Gap of an XYZ ferromagnet at its factorizing field on the breathing kagome lattice

Spins ½ sit on the breathing kagome lattice (each site has 2 up-triangle bonds and 2 down-triangle bonds). H sums a term h over the bonds: P + Q on up-triangle bonds and (1/2)P + (1/2)Q on down-triangle bonds, where P projects on 3|↑↑⟩ − 5|↓↓⟩ and Q on the singlet. Bound the least nonzero level Δ in the limit of large tori.

All bounds are rounded outwards (lower ones down, upper ones up). The percentage width comes from the printed bounds.

In Pauli matrices, h = 1/2 − (8/17)XX′ − (1/34)YY′ − (2/17)(Z + Z′) on up-triangle bonds and h = 1/4 − (4/17)XX′ − (1/68)YY′ − (1/17)(Z + Z′) on down-triangle bonds. The two uniform products of |↑⟩ ± (√15/5)|↓⟩ have zero energy, and overlap by 1/4 per site. This H also governs the second moments of a random circuit of Haar gates on sites of dimension 4.

Upper bounds. Call one ground state's spin 0 and the orthogonal spin 1. Then h on up-triangle bonds gives 01 the energy 16/17 and 11 the energy 2/17, with amplitude −1/17 for 01 ↔ 10 and −√15/17 for 01 ↔ 11; h on down-triangle bonds gives 01 the energy 8/17 and 11 the energy 1/17, with amplitude −1/34 for 01 ↔ 10 and −√15/34 for 01 ↔ 11. Waves of a few flips become orthogonal to both ground states on large tori. One flip spread evenly over all sites costs 2 × 15/17 + 2 × 15/34 = 45/17. The normalized uniform waves of one flip, two on up-triangle bonds and two on down-triangle bonds have the matrix [[45/17,−2√15/17,−√15/17], [−2√15/17,64/17,0], [−√15/17,0,80/17]], whose lowest level gives Δ ≤ 2.47. Bloch waves of all configurations within 1, 2, 3, 4 moves of one flip (9, 35, 152, 670 per cell, 0.3 s) give 2.47, 2.33, 2.32, 2.31, and 51.9% of the best one's weight is on single flips. Allowing up to 5 moves gains nothing in the first 3 digits.

Lower bounds come from H² ≥ γH. In H², products of disjoint bonds are ≥ 0, and adjacent ones obey {h,h′} ≥ −c(h + h′), with c set by the worse parity sector of three spins:
down-triangle then down-triangle, on ↑↑↑, ↓↓↑, ↓↑↓, ↑↓↓: h + h′ = [[18,−15,0,−15], [−15,42,−17,0], [0,−17,34,−17], [−15,0,−17,42]]/68, {h,h′} = [[81,−195,255,−195], [−195,425,−357,257], [255,−357,289,−357], [−195,257,−357,425]]/2312, c = 2/17
down-triangle then up-triangle, on ↑↑↑, ↓↓↑, ↓↑↓, ↑↓↓: h + h′ = [[27,−15,0,−30], [−15,59,−34,0], [0,−34,51,−17], [−30,0,−17,67]]/68, {h,h′} = [[81,−195,255,−195], [−195,425,−357,257], [255,−357,289,−357], [−195,257,−357,425]]/1156, c = 2√2/17 ≤ 0.167
up-triangle then up-triangle, on ↑↑↑, ↓↓↑, ↓↑↓, ↑↓↓: h + h′ = [[18,−15,0,−15], [−15,42,−17,0], [0,−17,34,−17], [−15,0,−17,42]]/34, {h,h′} = [[81,−195,255,−195], [−195,425,−357,257], [255,−357,289,−357], [−195,257,−357,425]]/578, c = 4/17
Also h² = h on up-triangle bonds and h² = (1/2)h on down-triangle bonds. So the weakest bonds, the down-triangle ones, are left with γ = 1/2 − 4 × 0.167 − 2 × 2/17 ≈ −0.40, which proves nothing.

Knabe's argument squares the star of bonds at each site, which counts each adjacent pair once and each h² twice. The star of 4 has gap ≥ 0.455. Then the weakest bonds, the up-triangle ones, are left with γ = 0.455 + 0.455 − 1 ≈ −0.090, which proves nothing.
The triangles of bonds have gap 26/17 or 13/17. Square each instead, correct the count of h², and pay c for the adjacent pairs left over. Then the weakest bonds, the down-triangle ones, are left with γ = 1 × 13/17 − 4 × 0.167, and Δ ≥ 0.0967.

A semidefinite program instead splits H² − γH, sharing out its nearby products and each P and Q among clusters so that every cluster's operator is ≥ 0:
clusters added | shapes so far | unknown weights | Δ ≥ | seconds
three connected sites | 3 | 8 | 0.447 | 0.03
a site with its neighbours and all their mutual bonds | 4 | 24 | 0.787 | 0.06
loops of 3 and 6 sites | 5 | 32 | 1.02 | 0.1
all connected sets of 4 | 11 | 76 | 1.02 | 0.2
all connected sets of 5 | 24 | 264 | 1.39 | 0.6
two loops with a common bond, up to 7 sites | 26 | 316 | 1.69 | 1
Without the products of disjoint bonds, the last row would give 0.752.

So 1.69 ≤ Δ ≤ 2.31, a width of 27% of the upper bound.